Classical spins with Kitaev, off-diagonal and pseudo-dipolar terms on the triangular lattice, with J₁, K₁, Γ₁ and P₂

The infinite triangular lattice consists of the integer points (x, y), with metric R² = x² + xy + y². Each site has a classical unit vector S in three dimensions, and each pair of class 1 has the energy J₁ S·S′ + K₁ S_γS′_γ − Γ₁ n_αn_β(S_αS′_β + S_βS′_α) and each pair of class 2 has the energy P₂(n·S)(n·S′). For the separation (x, y) from S to S′, n is the shortest integer vector along (x + y, −x, −y), γ is the axis on which n vanishes, and α, β are the axes on which n is not zero.

class | R² | example | pairs per site
1 | 1 | (0,0) to (1,0) | 3
2 | 3 | (0,0) to (1,1) | 3

Bound the ground-state energy per site, E₀, for (J₁, K₁, Γ₁, P₂) = (−3, 4, 3, 2), (4, 5, 1, 1), (4, 3, −4, −1) and (−1, −6, −4, 1).

Lower bounds given as decimals are rounded down. Gaps come from the printed bounds.

The Luttinger–Tisza method relaxes |S| = 1 on every site to ⟨|S|²⟩ = 1 on average. The energy is then a quadratic form in Fourier modes, so E₀ ≥ min λ(k), where λ is the lowest eigenvalue of Λ = ½ Σ M e^(ik·r), summed over the separations r, with M the matrix of a bond S·MS′. Here k·r = ux + vy. The nonzero upper entries are
Λ(x,x) = J₁(cos u + cos(u−v) + cos v) + K₁ cos(u−v) + P₂(cos(2u−v) + 4cos(u+v) + cos(u−2v))
Λ(x,y) = Γ₁ cos u − P₂(2cos(2u−v) + 2cos(u+v) − cos(u−2v))
Λ(x,z) = Γ₁ cos v + P₂(cos(2u−v) − 2cos(u+v) − 2cos(u−2v))
Λ(y,y) = J₁(cos u + cos(u−v) + cos v) + K₁ cos v + P₂(4cos(2u−v) + cos(u+v) + cos(u−2v))
Λ(y,z) = Γ₁ cos(u−v) − P₂(2cos(2u−v) − cos(u+v) + 2cos(u−2v))
Λ(z,z) = J₁(cos u + cos(u−v) + cos v) + K₁ cos u + P₂(cos(2u−v) + cos(u+v) + 4cos(u−2v))

Symmetric points of the zone, with some exact eigenvalues, are:
k₁ = (0°, 0°): 3J₁ + K₁ + 2Γ₁, 3J₁ + K₁ − Γ₁ + 9P₂ (×2)
k₂ = (180°, 0°): −J₁ − K₁ − Γ₁ − 9P₂, and two more
k₃ = (−120°, 120°): (−3J₁ − K₁ − 2Γ₁)/2, (Γ₁ + 18P₂ − 3J₁ − K₁)/2 (×2)

For (−3, 4, 3, 2), the largest singular value of M is 6 in class 1 and 12 in class 2, so term by term E₀ ≥ −3·6 − 3·12 = −54.
In floating point, λ = 1, −22, −1/2 at the symmetric points. The least found is −22, at k₂. A grid of N steps along each reciprocal period misses at most B(2π/N)²/8, where B sums bounds on Λ's second derivatives in those phases. With B = 184, the grids N = 8, 64, 8192 (refined only where needed, in interval arithmetic) each have the least λ = −22, and so prove E₀ ≥ −36.2, −22.23, −22.0001.
Collinear spins with periods (1,0), (−1,2), pointing along [1,−1,0] at (0,0); [−1,1,0] at (0,1), have energies per site, coupling by coupling, of (3, −4, −3, −18) and E = −22. So −22.0001 ≤ E₀ ≤ −22. Relative to the size of the upper bound, the gaps were 145% (terms) and 0.00045% (Luttinger–Tisza, all from the grid and rounding).

For (4, 5, 1, 1), the largest singular value of M is 9 in class 1 and 6 in class 2, so term by term E₀ ≥ −3·9 − 3·6 = −45.
Here λ = 19, −19, −19/2 at the symmetric points. The least found is −19, at k₂. With B = 100, the grids N = 8, 64, 8192 each have the least λ = −19, and so prove E₀ ≥ −26.8, −19.13, −19.0001.
Collinear spins with periods (1,0), (−1,2), pointing along [1,−1,0] at (0,0); [−1,1,0] at (0,1), have energies (−4, −5, −1, −9) and E = −19. So −19.0001 ≤ E₀ ≤ −19. The gaps were 137% (terms) and 0.00053% (Luttinger–Tisza, all from the grid and rounding).

For (4, 3, −4, −1), the largest singular value of M is 8 in class 1 and 6 in class 2, so term by term E₀ ≥ −3·8 − 3·6 = −42.
Here λ = 7, −15.8815, −37/2 at the symmetric points. The least found is −18.7931, at k = (232°, 103.9°). With B = 112, the grids N = 8, 64, 8192 have the least λ = −18.6121, −18.7859, −18.7931, and so prove E₀ ≥ −27.3, −18.93, −18.7932. The eigenvector there is linearly polarized.
Coplanar spins with periods (1,1), (−1,2), pointing along [0,1,−1] at (0,0); [−1,0,1] at (1,0); [1,−1,0] at (0,1), have energies (−6, −3/2, −2, −9) and E = −37/2. So −18.7932 ≤ E₀ ≤ −37/2. The gaps were 127% (terms) and 1.6% (Luttinger–Tisza).

For (−1, −6, −4, 1), the largest singular value of M is 7 in class 1 and 6 in class 2, so term by term E₀ ≥ −3·7 − 3·6 = −39.
Here λ = −17, −5, 17/2 at the symmetric points. The least found is −17, at k₁. With B = 100, the grids N = 8, 64, 8192 each have the least λ = −17, and so prove E₀ ≥ −24.8, −17.13, −17.0001.
Parallel spins along (−1,−1,−1) have energies (−3, −6, −8, 0) and E = −17. So −17.0001 ≤ E₀ ≤ −17. The gaps were 129% (terms) and 0.00059% (Luttinger–Tisza, all from the grid and rounding).